Enclosing the natural occupation numbers of fluoramine

Fluoramine, NH₂F, has the mirror plane yz, with z pointing from N to F and the NH₂ bisector tilted by ω from −z towards +y. It has N–H = 1.03 Å, N–F = 1.42 Å, ∠HNH = 104° and ω = 70°. Ĥ is the Coulomb Hamiltonian of 14 electrons (4 more are frozen) in 10 orbitals: 3a′² 4a′² 1a″² 5a′² 6a′² 2a″² 7a′² of Hartree–Fock (RHF) in cc-pVDZ, and the 3 virtual combinations closest to the STO-3G space. Its rounded integrals define a finite-basis problem, not the continuum one. Energies are in mEh, with totals counted from E(RHF) = −154.971 Eh. The Fock levels are 3a′ −1593 (84% on F), 4a′ −1127 (57% on N), 1a″ −731 (40% on N), 5a′ −692 (66% on F), 6a′ −649 (74% on F), 2a″ −576 (63% on F), 7a′ −462 (75% on N), 8a′ 375 (63% on N), 9a′ 544 (60% on H) and 3a″ 562 (58% on H). Percentages are uncertified weights of orbitals on sets of like atoms and, below, of vectors in excitations i → a of the RHF determinant (only the largest are listed).

ψ is the lowest of 2528 ¹A′ states (in Cs), and n₁ ≥ … ≥ n₁₀ are the eigenvalues of its spin-summed one-electron density matrix. Given sharp floors L under its energy and β under the next level, bound them from the energies E and occupations of trial states φ: the normalized Møller–Plesset wavefunctions through a given order. Bounds are rounded outwards. Widths are taken from the printed bounds; other table entries, intermediate steps and diagnostics use unrounded values.

As an exception, sums of occupations come from their rounded bounds. The margin (±) from Weyl's inequality is rounded up.

The second ¹A′ level (85% 7a′ → 8a′), rounded down, is β = 247. A verified Cholesky factorization of Ĥ − β plus a rank-one term proves that only ψ lies below it (this step needs the whole matrix, and is not timed below). A converged Temple bound gives L ≈ −87.49241. By Eckart, the angle between φ and ψ has sin²θ ≤ (E − L)/(β − L). Half of any orbital's occupation is a probability, sin²α, and no measurement separates two states by more than their angle, so α moves by at most θ. By min–max this holds for each n_k.

Order 2 lies 2.0406 above L, so θ ≤ arcsin √(2.0406/334.492) ≈ 0.07819. Its n₈ = 0.0406 has α = 0.1430, so ψ's lies between 2 sin²(0.1430 − θ) and 2 sin²(0.1430 + θ), in [0.008, 0.097]. Its n₇ = 1.9636 has α = 1.4355, so ψ's lies between 2 sin²(1.4355 − θ) and 2 sin²(1.4355 + θ), in [1.910, 1.994]. Weyl's inequality with the trace distance gives only n₈ = 0.0406 ± 0.157, which does not even prove it positive. The last column divides by the uncertified true n₈ = 0.0541.
φ | dimension | ms to find φ | E − L | θ ≤ | true θ (uncertified) | n₇ of φ | of ψ | n₈ of φ | of ψ | width/n₈
RHF | 1 | <0.1 | 87.5 | 0.537 | 0.23 | 2 | [1.476, 2] | 0 | [0, 0.524] | 9.7
order 1 | 136 | 9 | 10.8 | 0.182 | 0.092 | 1.9781 | [1.840, 2] | 0.0251 | [0, 0.168] | 3.1
order 2 | 1528 | 18 | 2.04 | 0.0782 | 0.041 | 1.9636 | [1.910, 1.994] | 0.0406 | [0.008, 0.097] | 1.6
order 3 | 2528 | 27 | 0.428 | 0.0358 | 0.019 | 1.9563 | [1.932, 1.975] | 0.0482 | [0.028, 0.073] | 0.83
order 4 | 2528 | 35 | 0.0959 | 0.0170 | 0.0092 | 1.9530 | [1.942, 1.963] | 0.0515 | [0.041, 0.063] | 0.41
order 6 | 2528 | 52 | 0.00560 | 0.00410 | 0.0024 | 1.9509 | [1.9483, 1.9535] | 0.0536 | [0.0510, 0.0563] | 0.098
order 8 | 2528 | 70 | 0.000438 | 0.00115 | 0.00072 | 1.9506 | [1.9498, 1.9513] | 0.0540 | [0.0532, 0.0548] | 0.030

With order 8's θ ≤ 0.00115:
occupation | φ's natural orbital | in φ | α | in ψ
n₁ | 89% 3a′ | 1.9996 | 1.5559 | [1.99948, 1.99962]
n₂ | 46% 5a′ | 1.9995 | 1.5546 | [1.99939, 1.99955]
n₃ | 57% 2a″ | 1.9992 | 1.5505 | [1.99908, 1.99927]
n₄ | 48% 7a′ | 1.9940 | 1.5161 | [1.99377, 1.99428]
n₅ | 48% 4a′ | 1.9795 | 1.4694 | [1.97906, 1.97999]
n₆ | 57% 1a″ | 1.9730 | 1.4544 | [1.9724, 1.9736]
n₇ | 54% 6a′ | 1.9506 | 1.4130 | [1.9498, 1.9513]
n₈ | 100% 8a′ | 0.0540 | 0.1650 | [0.0532, 0.0548]
n₉ | 100% 3a″ | 0.0268 | 0.1161 | [0.0263, 0.0274]
n₁₀ | 100% 9a′ | 0.0238 | 0.1093 | [0.02331, 0.02431]

The weak occupations, from n₈ on, add up to [0.1028, 0.1066], while 14 less the others gives [0.1023, 0.1071]. Between 0.02 and 1.98, a common rule for choosing active orbitals, lie n₅ to n₁₀, and provably no others. Lowering L by 0.1 would widen n₈ to [0.043, 0.066], by 1 to [0.024, 0.095] and by 10 to [0, 0.218].

Varying N–F, with new orbitals, order 8 gives:
N–F | E − L | β − L | θ ≤ | n₇ of φ | of ψ | n₈ of φ | of ψ
1.20 Å | 0.000132 | 515 | 0.000507 | 1.9726 (2a″) | [1.97237, 1.97285] | 0.0277 (3a″) | [0.02747, 0.02795]
1.42 Å | 0.000438 | 334 | 0.00115 | 1.9506 (6a′) | [1.9498, 1.9513] | 0.0540 (8a′) | [0.0532, 0.0548]
1.70 Å | 0.00658 | 190 | 0.00590 | 1.8815 (6a′) | [1.875, 1.888] | 0.1242 (8a′) | [0.118, 0.130]
1.90 Å | 0.0266 | 127 | 0.0145 | 1.8104 (7a′) | [1.793, 1.827] | 0.1954 (8a′) | [0.178, 0.213]
2.30 Å | 0.164 | 59 | 0.0530 | 1.6178 (7a′) | [1.531, 1.698] | 0.3866 (8a′) | [0.306, 0.474]

So n₈ rises at each step from 1.20 Å to 2.30 Å.